Freezing one spin at a time: a lower bound for a Möbius ladder with 3 rungs in the Hubbard model

The six sites have one orbital each, and the nine bonds are 1–2–3–4–5–6, 1–4, 1–6, 2–5 and 3–6. The Hamiltonian is H = −t Σ hᵢⱼ + U Σ nᵢ↑nᵢ↓, where hᵢⱼ = Σσ (c†ᵢσ cⱼσ + h.c.) hops along a bond. Here t = 1 and U = 6, so energies are in units of t.

We bound E₀, the lowest energy of this finite lattice model with four electrons, from below using only 6×6 matrices.

Bounds are rounded outwards (lower ones down, upper ones up, after a tiny safety margin that can shift even round values), unless marked “about”. Percentages come from the printed numbers.

The one-electron levels are ±3 and 0 (four times), so four free electrons leave an open shell, with two in the four orbitals at 0. Minimizing the one-body part and the interaction separately gives about −6.00. From above, the best determinant found, with Sᶻ = 1, gives −4.006 and a numerical eigenvector of spin 1 over 225 determinants gives E₀ ≤ −4.525, a correlation energy of 0.519.

Every multiplet has a state with two electrons of each spin. Write H = H↑ + H↓, where H↑ has the up spins' one-body terms and half of the interaction. The down electrons don't move in H↑ (a Falicov–Kimball model), so its minimum is found by freezing them on two sites, raising those by 3, and filling the lowest two levels. H↓ has the same minimum. There are 15 patterns, in 2 symmetry classes, and all were bounded in interval arithmetic in <0.01 s. A bond is cut if just one of its ends holds a frozen electron.

frozen on | equivalent patterns | bonds cut | moving electrons there | energy ≥
{1, 2} | 9 | 4 | not unique | −2.4495
{1, 3} | 6 | 6 | not unique | −2.3776

With {1, 2} frozen, the filled levels are −2.449 and 0, and the next is 0.000. No pattern cuts fewer than its four bonds. Before rounding, the filled levels add up to the table's first energy, so E₀ ≥ 2×(−2.4495) = −4.8990. That closes 75% of the distance from −6.00 to the upper bound and leaves 72% of the correlation energy. A term Σ wᵢ(nᵢ↑ − nᵢ↓) can be moved from one half to the other, but all sites are equivalent and the bound is concave in w, so that gains nothing. For other U and electron numbers N the same steps give:

U | N | a lowest pattern at w = 0 | bonds cut | E₀ ≥ | E₀ ≤ (determinant)
−4 | 4 | {1, 3} | 6 | −11.820 | −10.766
0.5 | 4 | {1, 2} | 4 | −5.843 | −5.756
2 | 4 | {1, 2} | 4 | −5.465 | −5.108
4 | 4 | {1, 2} | 4 | −5.124 | −4.440
8 | 4 | {1, 2} | 4 | −4.745 | −3.773
16 | 4 | {1, 2} | 4 | −4.434 | −3.400
6 | 2 | {1} | 3 | −5.451 | −4.999
6 | 6 | {1, 3, 5} | 9 | −3.709 | −2.583
6 | 8 | {1, 2, 3, 4} | 4 | 7.101 | 7.994
6 | 10 | {1, 2, 3, 4, 5} | 3 | 18.549 | 19.001